LiHe₂⁶⁺ as an isosceles triangle with an apex of 90°, lowest π state: a lower bound from the local energy, built term by term

An electron moves around these fixed nuclei, with positions (x, y, z) in bohr:
  1: charge 3 at (−0.95, 0, 0)
  2: charge 2 at (1.6, 2.55, 0)
  3: charge 2 at (1.6, −2.55, 0)
E is the lowest level that is odd in z. In atomic units, without the constant repulsion between the nuclei, H = −∇²/2 + V, where V is the sum over the nuclei of −(charge)/(distance from the nucleus). The lowest such state is χ = z times a positive function, as it has no nodes beyond those that its symmetry forces. Since ∇²χ = 0, ∇²(χf) = χΔf, where Δf = ∇²f + 2∇χ·∇f/χ.
A variational calculation with many Gaussians gives E ≈ −2.2131 (computed). The task is to prove a lower bound without a basis set.

Terms that are alike share a coefficient, and are written as sums:
  Σ is over all the nuclei
  Σ_A is over nucleus 1
  Σ_B is over nuclei 2 and 3
  Σ_K is over the pairs (1, 2) and (1, 3), 3.6 apart
  Σ_L is over the pair (2, 3), 5.1 apart
  Σ_T is over the triple (1, 2, 3)
Inside a sum, a, b and d are the electron's distances from the first, second and third nucleus. So |∇a| = 1 and Δa = 4/a, and c = ∇a·∇b is the cosine of the angle between the directions to the two nuclei. Also r² = x² + y² + z².

The local energy of φ = χ exp(−S) is
  W = Hφ/φ = V + ΔS/2 − |∇S|²/2.
For any state ψ of this symmetry, integration by parts gives ⟨ψ|H − W|ψ⟩ = ∫|∇ψ − ψ∇φ/φ|²/2 ≥ 0, so E ≥ inf W (Barta's inequality). Here S must be finite inside the region. It may have cusps, but no kink across a surface, which would add a delta function to W. W is concave in the coefficients of S, so optimizing them is a convex problem with one constraint for each configuration, and only a few constraints are active. Adding a multiple of f to S changes W at the rate Δf/2 − ∇S·∇f. It can raise the best bound by at most its coefficient times the sum of these rates, weighted by the active constraints' Lagrange multipliers. Limits are for ε → 0⁺. Where W diverges, the constraint is that its leading coefficient is not negative, and the rates are those of that coefficient. The rates use the printed coefficients. Multipliers and optimized values are only computed. The multipliers add up to 1, apart from those where W diverges, and negligible ones are left out. “Proved” means that W ≥ the bound was verified for all configurations by interval arithmetic on boxes, with 1/r as a coordinate far away, and with each pole bounded through its coefficient. Proved bounds are rounded down, and the gaps and their percentages come from the bounds and E as printed.

Start with S = α Σ_A(a) + β Σ_B(a), a product of orbitals on all the nuclei. W's poles at the nuclei must not be negative, so α ≥ 3/2 and β ≥ 1. But far away all the ∇a are parallel, so |∇S|² tends to at least 49/4, and the best bound is only −49/8. S needs each cusp only near its own nucleus.

Each new term comes from a scan of simple ones, with additive constants sized from the variational calculation. Every candidate in turn is added, with all the coefficients roughly optimized, and one is picked by how close its bound comes to the computed E, with a penalty for a long formula. The other candidates shown are sampled afterwards, favouring those that gain, but leaving out any that beat it or nearly tie. Pairs of the candidates shown are tried too, though some may be skipped. A pair is kept only if it looks clearly better than those tried that include the term picked and have no tiny coefficient. The search also tries dropping a term that it added earlier, or changing any additive constant in it. These tries are reported only when they are adopted.

Round 1. About 200 candidates are tried for a term γf, including these:
  f = Σ_K((a − b)²/(a + b)²), Δf = Σ_K(8(a − b)/(a(a + b)²) − 8(a − b)/(b(a + b)²) + 4(1 − c)/(a + b)² − 8(a − b)²/(a(a + b)³) − 8(a − b)²/(b(a + b)³) + 12(1 + c)(a − b)²/(a + b)⁴).
  f = Σ_T(ln(a² + b² + d²)).
  f = Σ_K((a − b)⁴), Δf = Σ_K(16(a − b)³/a − 16(a − b)³/b + 24(1 − c)(a − b)²).
  f = ln(2 Σ_A(exp(−0.8a)) + Σ_B(exp(−0.8a))).
With all the coefficients optimized again:
  f | best γ | bound
  Σ_K((a − b)²/(a + b)²) | −1.2 | −2.77
  Σ_T(ln(a² + b² + d²)) | no gain (meaning under about 1% of what is left to gain)
  Σ_K((a − b)⁴) | −0.0036 | −2.64
  ln(2 Σ_A(exp(−0.8a)) + Σ_B(exp(−0.8a))) | −1.3 | −2.27
Keep ln(2 Σ_A(exp(−0.8a)) + Σ_B(exp(−0.8a))), so that S = α Σ_A(a) + β Σ_B(a) + γ ln(2 Σ_A(exp(−0.8a)) + Σ_B(exp(−0.8a))).
With γ = −1.3, β = 0.1 and α = 0.56, E ≥ −2.27 is proved, which leaves a gap of 0.057 to the computed E.

Round 2. About 190 candidates are tried for a term δf, including these:
  f = ln(Σ(exp(−1.2a))), for which, with m for the sum, ∇m = Σ((−1.2 exp(−1.2a))∇a), Δm = Σ((1.44 − 4.8/a) exp(−1.2a)) and Δf = Δm/m − |∇m|²/m².
  f = (x³ − 3xy²)/(2 + r²)², Δf = −44x³/(2 + r²)³ + 132xy²/(2 + r²)³ + 24r²x³/(2 + r²)⁴ − 72r²xy²/(2 + r²)⁴.
  f = (x³ − 3xy²)/(5 + r²)², Δf = −44x³/(5 + r²)³ + 132xy²/(5 + r²)³ + 24r²x³/(5 + r²)⁴ − 72r²xy²/(5 + r²)⁴.
  f = ln(0.2 Σ_A(exp(−2a)) + Σ_B(exp(−2a))).
With all the coefficients optimized again:
  f | best δ | bound
  ln(Σ(exp(−1.2a))) | 0.46 | −2.250
  (x³ − 3xy²)/(2 + r²)² | 0.028 | −2.264
  (x³ − 3xy²)/(5 + r²)² | 0.071 | −2.264
  ln(0.2 Σ_A(exp(−2a)) + Σ_B(exp(−2a))) | 0.046 | −2.256
Keep ln(Σ(exp(−1.2a))), so that S = α Σ_A(a) + β Σ_B(a) + γ ln(2 Σ_A(exp(−0.8a)) + Σ_B(exp(−0.8a))) + δ ln(Σ(exp(−1.2a))).
With δ = 0.46, γ = −2.09, β = 0.08 and α = 0.51, E ≥ −2.252 is proved, which leaves a gap of 0.039.

Round 3. About 180 candidates are tried for a term ηf, including these:
  f = Σ_K(1/(a + b)), Δf = Σ_K(−4/(a(a + b)²) − 4/(b(a + b)²) + 4(1 + c)/(a + b)³).
  f = Σ_K(a/(5 + b)), Δf = Σ_K(4/(a(5 + b)) − 4a/(b(5 + b)²) − 2c/(5 + b)² + 2a/(5 + b)³).
  f = y²/(2 + r²)², Δf = 2/(2 + r²)² − 36y²/(2 + r²)³ + 24r²y²/(2 + r²)⁴.
  f = Σ_K((a − b)²/(a + b)²).
  f = y²/(5 + r²)², Δf = 2/(5 + r²)² − 36y²/(5 + r²)³ + 24r²y²/(5 + r²)⁴.
With all the coefficients optimized again:
  f | best η | bound
  Σ_K(1/(a + b)) | 0.56 | −2.230
  Σ_K(a/(5 + b)) | −0.87 | −2.241
  y²/(2 + r²)² | 0.13 | −2.243
  Σ_K((a − b)²/(a + b)²) | 0.029 | −2.247
  y²/(5 + r²)² | 0.33 | −2.244
Keep Σ_K(1/(a + b)), so that S = α Σ_A(a) + β Σ_B(a) + γ ln(2 Σ_A(exp(−0.8a)) + Σ_B(exp(−0.8a))) + δ ln(Σ(exp(−1.2a))) + η Σ_K(1/(a + b)).
With η = 0.55, δ = 0.44, γ = −2.06, β = 0.1022 and α = 0.54, E ≥ −2.2309 is proved, which leaves a gap of 0.018.
At the optimum, the active constraints are:
  (1) (−0.55, 0, 1.66), 1.7 from nucleus 1: multiplier 0.86
  (2) (1.1, 0.9, 0), 1.7 from nucleus 2: multiplier 0.1
  (3) (−2, 0, 0), 1.1 from nucleus 1: multiplier 0.04
  (4) (ε − 0.95, 0, 0), on nucleus 1: εW → 2α − 1.52γ − 2.34δ − 0.308η − 3 (to three digits), multiplier 0.16
  (5) (1.6 + ε, 2.55, 0), on nucleus 2: εW → 2β − 1.42γ − 2.36δ − 0.154η − 2 (to three digits), multiplier 0.008

Round 4. About 180 candidates are tried for a term ζf, including these:
  f = Σ_L(ln(5 + (a − b)²)), Δf = Σ_L(8(a − b)/(a(5 + (a − b)²)) − 8(a − b)/(b(5 + (a − b)²)) + 4(1 − c)/(5 + (a − b)²) + 8(a − b)²(c − 1)/(5 + (a − b)²)²).
  f = ln(Σ(1/(0.5 + a)²)), for which, with m for the sum, ∇m = Σ((−2/(0.5 + a)³)∇a), Δm = Σ(6/(0.5 + a)⁴ − 8/(a(0.5 + a)³)) and Δf = Δm/m − |∇m|²/m².
  f = Σ_A(ln(0.5 + a²)), Δf = Σ_A(10/(0.5 + a²) − 4a²/(0.5 + a²)²).
  f = (x³ − 3xy²)/(5 + r²)³, Δf = −66x³/(5 + r²)⁴ + 198xy²/(5 + r²)⁴ + 48r²x³/(5 + r²)⁵ − 144r²xy²/(5 + r²)⁵.
With all the coefficients optimized again:
  f | rates at (1), (2), (3), (4), (5) | weighted sum | best ζ | bound
  Σ_L(ln(5 + (a − b)²)) | 0.37, −0.46, 0.27, 0, −0.66 | 0.28 | 0.011 | −2.2275
  ln(Σ(1/(0.5 + a)²)) | 0.48, −0.36, 0.31, −7.8, −7.8 | −0.92 | −0.0015 | −2.2288
  Σ_A(ln(0.5 + a²)) | −0.57, −0.21, −0.024, 0, 0 | −0.51 | −0.012 | −2.2273
  (x³ − 3xy²)/(5 + r²)³ | 0.00013, 0.012, 0.030, 0, 0 | 0.0025 | no gain
Keep Σ_A(ln(0.5 + a²)), so that S = α Σ_A(a) + β Σ_B(a) + γ ln(2 Σ_A(exp(−0.8a)) + Σ_B(exp(−0.8a))) + δ ln(Σ(exp(−1.2a))) + η Σ_K(1/(a + b)) + ζ Σ_A(ln(0.5 + a²)).
With ζ = −0.01, η = 0.6, δ = 0.44, γ = −2.062, β = 0.1047 and α = 0.551, E ≥ −2.2276 is proved, which leaves a gap of 0.015.
At the optimum, the active constraints are:
  (1) (−0.6, 0, 1.8), 1.8 from nucleus 1: multiplier 0.58
  (2) (−1.83, 0, 0), 0.88 from nucleus 1: multiplier 0.18
  (3) (−0.2, 0, 0), 0.75 from nucleus 1: multiplier 0.14
  (4) (1.1, 0.9, 0), 1.7 from nucleus 2: multiplier 0.07
  (5) (2.1, 3.1, 0), 0.74 from nucleus 2: multiplier 0.02
  (6) (−0.3, 0.3, 0), 0.72 from nucleus 1: multiplier 0.01

Round 5. About 180 candidates are tried for a term κf, including these:
  f = Σ_K(ab/(1 + a + b)), Δf = Σ_K(4a/(b(1 + a + b)) + 4b/(a(1 + a + b)) + 2c/(1 + a + b) − 2a(3 + c)/(1 + a + b)² − 2b(3 + c)/(1 + a + b)² + 4ab(1 + c)/(1 + a + b)³).
  f = Σ_L(ln(a² + b²)), Δf = Σ_L(20/(a² + b²) − 4a²/(a² + b²)² − 4b²/(a² + b²)² − 8abc/(a² + b²)²).
  f = ln(Σ(exp(−3a))), for which, with m for the sum, ∇m = Σ((−3 exp(−3a))∇a), Δm = Σ((9 − 12/a) exp(−3a)) and Δf = Δm/m − |∇m|²/m².
  f = y²/(5 + r²), Δf = 2/(5 + r²) − 18y²/(5 + r²)² + 8r²y²/(5 + r²)³.
  f = ln(0.03 Σ_A(exp(−0.8a)) + Σ_B(exp(−0.8a))).
  f = Σ_T(ln(a + b + d)).
  f = Σ_B(ln(5 + a)), Δf = Σ_B(4/(a(5 + a)) − 1/(5 + a)²).
With all the coefficients optimized again:
  f | rates at (1), (2), (3), (4), (5), (6) | weighted sum | best κ | bound
  Σ_K(ab/(1 + a + b)) | −0.543, 0.454, 1.34, 0.310, −0.174, 1.49 | −0.013 | no gain
  Σ_L(ln(a² + b²)) | −0.10, −0.45, 0.91, 0.68, −0.35, 0.80 | 0.037 | 0.016 | −2.2271
  ln(Σ(exp(−3a))) | 1.4, −1.6, −4.2, −2.0, −2.7, −4.5 | −0.30 | −0.0031 | −2.2268
  y²/(5 + r²) | 0.12, 0.12, 0.20, −0.021, −0.20, 0.093 | 0.11 | 0.023 | −2.2256
  ln(0.03 Σ_A(exp(−0.8a)) + Σ_B(exp(−0.8a))) | 0.31, 0.61, −0.83, −0.95, −0.68, −0.88 | 0.085 | 0.037 | −2.2252
  Σ_T(ln(a + b + d)) | −0.114, −0.175, 0.592, 0.272, −0.178, 0.575 | 0.0065 | no gain
  Σ_B(ln(5 + a)) | −0.055, −0.21, 0.32, 0.29, 0.033, 0.30 | −0.00094 | no gain
Keep ln(0.03 Σ_A(exp(−0.8a)) + Σ_B(exp(−0.8a))), so that S = α Σ_A(a) + β Σ_B(a) + γ ln(2 Σ_A(exp(−0.8a)) + Σ_B(exp(−0.8a))) + δ ln(Σ(exp(−1.2a))) + η Σ_K(1/(a + b)) + ζ Σ_A(ln(0.5 + a²)) + κ ln(0.03 Σ_A(exp(−0.8a)) + Σ_B(exp(−0.8a))).
With κ = 0.04, ζ = −0.016, η = 0.56, δ = 0.41, γ = −2.041, β = 0.1157 and α = 0.542, E ≥ −2.2258 is proved, which leaves a gap of 0.013.
At the optimum, the active constraints are:
  (1) (−0.4, 0, 1.9), 2.0 from nucleus 1: multiplier 0.524
  (2) (−0.5, 0.7, 0), 0.83 from nucleus 1: multiplier 0.14
  (3) (−1.7, 1.1, 0), 1.3 from nucleus 1: multiplier 0.13
  (4) (0.8, 1, 0), 1.7 from nucleus 2: multiplier 0.1
  (5) (−1.6, 0, 0), 0.65 from nucleus 1: multiplier 0.1
  (6) (2.1, 3.2, 0), 0.82 from nucleus 2: multiplier 0.006

Round 6. About 180 candidates are tried for a term νf, including these:
  f = Σ_L((a − b)²/(a + b)²), Δf = Σ_L(8(a − b)/(a(a + b)²) − 8(a − b)/(b(a + b)²) + 4(1 − c)/(a + b)² − 8(a − b)²/(a(a + b)³) − 8(a − b)²/(b(a + b)³) + 12(1 + c)(a − b)²/(a + b)⁴).
  f = ln(0.5 Σ_A(exp(−2a)) + Σ_B(exp(−2a))).
  f = Σ_K(ab/(a + b)), Δf = Σ_K(4a/(b(a + b)) + 4b/(a(a + b)) + 2c/(a + b) − 2a(3 + c)/(a + b)² − 2b(3 + c)/(a + b)² + 4ab(1 + c)/(a + b)³).
  f = 1/(5 + r²), Δf = 8r²/(5 + r²)³ − 10/(5 + r²)².
The rates are left out, because not all their weighted sums are reliable.
With all the coefficients optimized again:
  f | best ν | bound
  Σ_L((a − b)²/(a + b)²) | −0.029 | −2.2249
  ln(0.5 Σ_A(exp(−2a)) + Σ_B(exp(−2a))) | −0.045 | −2.2230
  Σ_K(ab/(a + b)) | no gain
  1/(5 + r²) | 0.082 | −2.2247
Keep ln(0.5 Σ_A(exp(−2a)) + Σ_B(exp(−2a))), so that S = α Σ_A(a) + β Σ_B(a) + γ ln(2 Σ_A(exp(−0.8a)) + Σ_B(exp(−0.8a))) + δ ln(Σ(exp(−1.2a))) + η Σ_K(1/(a + b)) + ζ Σ_A(ln(0.5 + a²)) + κ ln(0.03 Σ_A(exp(−0.8a)) + Σ_B(exp(−0.8a))) + ν ln(0.5 Σ_A(exp(−2a)) + Σ_B(exp(−2a))).
With ν = −0.04, κ = 0.04, ζ = −0.016, η = 0.54, δ = 0.67, γ = −2.45, β = 0.1083 and α = 0.457, E ≥ −2.2233 is proved, which leaves a gap of 0.010.

In all, S = 0.457 Σ_A(a) + 0.1083 Σ_B(a) − 2.45 ln(2 Σ_A(exp(−0.8a)) + Σ_B(exp(−0.8a))) + 0.67 ln(Σ(exp(−1.2a))) + 0.54 Σ_K(1/(a + b)) − 0.016 Σ_A(ln(0.5 + a²)) + 0.04 ln(0.03 Σ_A(exp(−0.8a)) + Σ_B(exp(−0.8a))) − 0.04 ln(0.5 Σ_A(exp(−2a)) + Σ_B(exp(−2a)))
gives E ≥ −2.2233. The gap is 0.46% of the binding energy, −E.